Temple's bound for BeHeH₄⁹⁺ as a piece of the body-centred cubic lattice

Nuclei 1–6, of charges 1, 4, 1, 1, 1, 2, are fixed at (0,2,0), (1,1,1), (2,0,0), (2,2,0), (2,2,2) and (3,3,1), in units of 1.2/√3. An electron in ℝ³, at distances r₁, …, r₆ from them, has H = −½Δ − 1/r₁ − 4/r₂ − 1/r₃ − 1/r₄ − 1/r₅ − 2/r₆ in atomic units. We enclose its ground energy E from a trial function's mean ⟨H⟩ and variance σ².

Bounds are rounded outwards (lower ones down, upper ones up), and gaps come from the printed numbers. Each basis's ⟨H⟩ and Eckart's numerator are rounded up, and ρ and Eckart's denominator down.

The point group Cs makes the sites within {1,3} equivalent. The distances, which the sums use unrounded, are
site | to 1 | to 2 | to 3 | to 4 | to 5 | to 6 | others' charge/distance, summed | ⟨H⟩ in its 1s orbital
1 | 0 | 1.2 | 1.96 | 1.39 | 1.96 | 2.30 | 5.95 | −5.58
2 | 1.2 | 0 | 1.2 | 1.2 | 1.2 | 1.96 | 4.35 | −12.4
4 | 1.39 | 1.2 | 1.39 | 0 | 1.39 | 1.2 | 7.17 | −6.34
5 | 1.96 | 1.2 | 1.96 | 1.39 | 0 | 1.2 | 6.74 | −6.08
6 | 2.30 | 1.96 | 2.30 | 1.2 | 1.2 | 0 | 4.58 | −6.53

The ground state has no node, so the group leaves it unchanged, and all trial functions below are invariant too. If ρ is at most the next level of that symmetry, then ⟨(H−E)(H−ρ)⟩ ≥ 0, so E ≥ ⟨H⟩ − σ²/(ρ − ⟨H⟩) once ⟨H⟩ < ρ. Birman–Schwinger with N Sturmian shells on each of the 6 sites and a bounded tail certifies these floors under the first three such levels:
N | lowest | second | third | time
2 | −18.1 | −11.0 | −8.99 | 40 ms
4 | −14.0 | −7.79 | −6.86 | 70 ms
6 | −13.0 | −7.56 | −6.54 | 0.1 s
8 | −12.7 | −7.50 | −6.49 | 0.7 s
10 | −12.54 | −7.473 | −6.477 | 2.3 s
So take ρ = −7.48.

As a first trial function u, add up
4e^(−2r₂²) + 10e^(−15r₂²).
With T = −½Δ and V = T − H, normalized u has ⟨T⟩ = 6.86, ⟨V⟩ = 18.84, ‖Tu‖² = 159.15, 2⟨Tu,Vu⟩ = 475.30 and ⟨V²⟩ = 535.07. So ⟨H⟩ is in [−11.99, −11.98] and σ² = ‖Hu‖² − ⟨H⟩² ≈ 159.15 − 475.30 + 535.07 − 143.53, from unrounded integrals, is at most 75.4, which gives E ≥ −11.99 − 75.4/4.5 ≥ −28.8.

Now give each site Gaussians with exponents 0.4×2.5ʲ, j = 0–31 for s, 1–10 for p, 1–6 for d and 2–4 for f, and keep their combinations of that symmetry; the interval integrals take 21 s. Temple uses the Ritz vector, and Lehmann's bound is Temple's maximized over the basis, which grows in j or in angular momentum, whichever gives the smaller σ². The split is the percentage of σ² within 0.03 of a site, from 0.03 to 0.3, and beyond 0.3 (uncertified).
basis | size | ⟨H⟩ | σ² ≤ | split | Temple | Lehmann | its gap/(−E)
s, j≤3 | 20 | −11.67 | 65.1 | 40/53/7 | −27.3 | −17.8 | 49%
s, j≤6 | 35 | −12.34 | 46.0 | 88/12/<1 | −21.9 | −16.3 | 32%
s, j≤10 | 55 | −12.36 | 9.27 | 97/1/2 | −14.3 | −13.8 | 12%
s, j≤15 | 80 | −12.362 | 1.16 | 83/2/15 | −12.60 | −12.59 | 1.8%
s, j≤20 | 105 | −12.3627 | 0.299 | 33/9/58 | −12.424 | −12.416 | 0.43%
sp, j≤20 | 215 | −12.3837 | 0.101 | 95/1/4 | −12.405 | −12.404 | 0.16%
sp, j≤25 | 240 | −12.38377 | 0.0150 | 66/4/30 | −12.3869 | −12.3866 | 0.023%
sp, j≤31 | 270 | −12.383779 | 0.00580 | 14/11/75 | −12.38497 | −12.38475 | 0.0078%
spd, j≤31 | 372 | −12.383927 | 0.00225 | 29/8/63 | −12.38439 | −12.38436 | 0.0035%
spdf, j≤31 | 441 | −12.383952 | 0.00146 | 44/11/45 | −12.38425 | −12.38423 | 0.0022%
In the last row Temple's bound is 0.00146/4.90 ≈ 0.00030 under ⟨H⟩, and beats the Sturmian floor −12.54.

Raising the top exponent from 3815 to 372529 divides σ² by 8.0 and lifts Temple's bound by 1.7, while the unrounded ⟨H⟩ moves by 9×10⁻⁵. A missing cusp costs variance in proportion to (charge × ψ)² at the site. The best ψ has |ψ| = 0.058 at {1,3}, |ψ| = 4.5 at {2}, |ψ| = 0.081 at {4}, |ψ| = 0.069 at {5} and |ψ| = 0.0099 at {6}, which, counting every site, predicts shares of <1%, 100%, <1%, <1% and <1%; within 0.03 of the sites, the row s, j≤10 has <1%, 100%, <1%, <1% and <1%. In the row s, j≤3, Lehmann's vector cuts Temple's error, measured from −12.383952, 2.8-fold although only 38% of it is the wanted state; 46% is the last row's second Ritz state, at −7.44.

Leaving out some of the 441 functions moves the two unrounded bounds as follows:
left out | ⟨H⟩ rises by | Lehmann falls by
j>10 | 8.9×10⁻⁵ | 0.57
exponents up to 1 | 0.0019 | 0.0033
p | 0.0042 | 0.0059
d | 8.4×10⁻⁵ | 0.00026
f | 2.5×10⁻⁵ | 0.00013
those on {1,3} | 0.00027 | 0.0012
those on {2} | 2.1 | 1.6
those on {4} | 0.00018 | 0.00044
those on {5} | 0.00019 | 0.00046
those on {6} | 9.2×10⁻⁶ | 9.9×10⁻⁶

With ρ = −11 from N = 2, Temple's last gap would be 0.0011 in place of 0.00030. Lehmann's method with two levels under ρ = −6.48 gives E ≥ −12.38418. Its floor for the second level of this symmetry, with the second Ritz value, puts that level in [−7.4457, −7.4444], which is [4.9382, 4.9398] above E. By Eckart's inequality, at most (⟨H⟩ − E)/(ρ − E) ≤ 0.00023/4.90 ≤ 4.7×10⁻⁵ of the last Ritz vector's squared norm lies outside the true state. Altogether −12.38418 ≤ E ≤ −12.383952.